Quantum Max Cut on a ring of 8 with second-neighbour bonds, with weights

On 8 qubits, hᵢⱼ = (1 − SWAPᵢⱼ)/2 projects on a singlet. Bound the top eigenvalue λ of Σ w hᵢⱼ over the 16 edges:
w = 3 on 1–3, 3–5, 6–8
w = 2 on 1–2, 2–8, 4–5, 4–6, 6–7, 7–8
w = 1 on 1–7, 1–8, 2–3, 2–4, 3–4, 5–6, 5–7

Bounds are rounded outwards (lower ones down, upper ones up). Percentages come from the printed bounds, and the share of λ that the matching achieves is rounded down.

Any state's score bounds λ from below. A maximum cut, {1,4,5,8} | {2,3,6,7}, misses 1–8, 2–3, 4–5, 6–7, and scores 22/2 as a product state. Singlets on the matching 1–3, 2–8, 4–5, 6–7 leave 1/4 on the other edges, and score 9 + 19/4 = 13.75.

From above, a star of d edges has Σh ≤ (d+1)/2, so the positive parts of 2⟨h⟩ − 1 form a fractional matching. Its dual, yᵢ + yⱼ ≥ w with y = 3/2 on {1,3,5,6,8} and 1/2 on {2,4,7}, gives λ ≤ (28 + 9)/2 = 18.5.

Squares of Hermitian operators are nonnegative, and expand by h² = h and {hᵢⱼ, hᵢₖ} = (hᵢⱼ + hᵢₖ − hⱼₖ)/2. Images are under (1 5)(2 4)(6 8).
  (4 − 2(h₁₂ + h₁₃ + h₁₇) − h₁₈)² = 16 − 7(h₁₂ + h₁₃ + h₁₇) − 4h₁₈ − 2(h₂₃ + h₂₇ + h₃₇) − (h₂₈ + h₃₈ + h₇₈), weight 33, 2 images
  (8 − 3h₁₂ − h₂₃ − 4h₂₄ − 5h₂₈)² = 64 − 24h₁₂ − 9h₂₃ − 30h₂₄ − 35h₂₈ − 1.5h₁₃ − 6h₁₄ − 7.5h₁₈ − 2h₃₄ − 2.5h₃₈ − 10h₄₈, weight 4, 2 images
  (3 − 2(h₁₃ + h₃₅))² = 9 − 6(h₁₃ + h₃₅) − 2h₁₅, weight 59
  (8 − h₁₈ − 5h₂₈ − 4h₆₈ − 3h₇₈)² = 64 − 9h₁₈ − 35h₂₈ − 30h₆₈ − 24h₇₈ − 2.5h₁₂ − 2h₁₆ − 1.5h₁₇ − 10h₂₆ − 7.5h₂₇ − 6h₆₇, weight 9, 2 images
  (3 − 2(h₁₂ + h₁₃ + h₂₃))² = 9 − 6(h₁₂ + h₁₃ + h₂₃), weight 23, 2 images
  (3 − 2(h₆₇ + h₆₈ + h₇₈))² = 9 − 6(h₆₇ + h₆₈ + h₇₈), weight 31
The weighted sum is ≥ 0, with constant 2×33×16 + 2×4×64 + 59×9 + 2×9×64 + 2×23×9 + 31×9 = 3944. Dropping non-edges, each coefficient of −h should reach 244w:
  1–2, 4–5: 33×7 + 4×24 + 9×2.5 + 23×6 = 487.5, short by 0.5 each
  1–3, 3–5: 33×7 + 4×1.5 + 59×6 + 23×6 = 729, short by 3 each
  1–7, 5–7: 33×7 + 9×1.5 = 244.5
  1–8, 5–6: 33×4 + 4×7.5 + 9×9 = 243, short by 1 each
  2–3, 3–4: 33×2 + 4×9 + 4×2 + 23×6 = 248
  2–4: 2×4×30 = 240, short by 4
  2–8, 4–6: 33×1 + 4×35 + 9×35 = 488
  6–7, 7–8: 33×1 + 9×6 + 9×24 + 31×6 = 489
  6–8: 2×9×30 + 31×6 = 726, short by 6
Since h ≤ 1, λ ≤ (3944 + 19)/244 < 16.2419.

Diagonalization certifies 15.32758 ≤ λ ≤ 15.32759. Measured from the lower end, the stars are 21% off and these squares 6.0%. At level k of a hierarchy, a semidefinite program finds the best sum of squares of degree-k polynomials in Paulis or swaps:
  Pauli level 1 (16 moments): λ ≤ 19.5650, 28% off
  swap level 1 (127 moments): λ ≤ 15.4296, 0.67% off
  Pauli level 2 (127 moments): λ ≤ 15.3393, 0.076% off
  swap level 1 plus products of two edges (352 moments, 0.5 s): λ ≤ 15.32759, <0.001% off

Uncertified ⟨h⟩ at swap level 1 (in brackets, the top eigenstate), for one edge of each symmetry class: 0.44 (0.39) on 1–2, 0.73 (0.74) on 1–3, 0.68 (0.69) on 1–7, 0.19 (0.18) on 1–8, 0.24 (0.23) on 2–3, 0.60 (0.63) on 2–4, 0.77 (0.78) on 2–8, 0.37 (0.36) on 6–7, 0.65 (0.65) on 6–8. The relaxation puts 7.513 on the 21 pairs within {1,2,4…8}, where a total spin ≥ 1/2 allows (7 − 1)(7 + 3)/8 = 7.5. That constraint alone gives 15.4254, closing 4% of the gap.

Total spin 4 scores 0. For each lower total spin S, the top eigenvalue, and its bound from swap level 1 with ⟨hS²⟩ = S(S+1)⟨h⟩ imposed:
  S = 3, irrep [7,1], dimension 8 − 1 = 7: x/2 ≈ 5.972, where x⁴ − 31x³ + 342x² − 1582x + 2576 = 0; bound 6.170
  S = 2, irrep [6,2], dimension 28 − 8 = 20: 11.579; bound 11.676
  S = 1, irrep [5,3], dimension 56 − 28 = 28: 14.018; bound 14.368
  S = 0, irrep [4,4], dimension 70 − 56 = 14: 15.328; bound 15.390
Only S = 0 has a bound reaching λ.

By the printed squares alone, the matching achieves 13.75/16.2419 ≥ 84.6% of λ.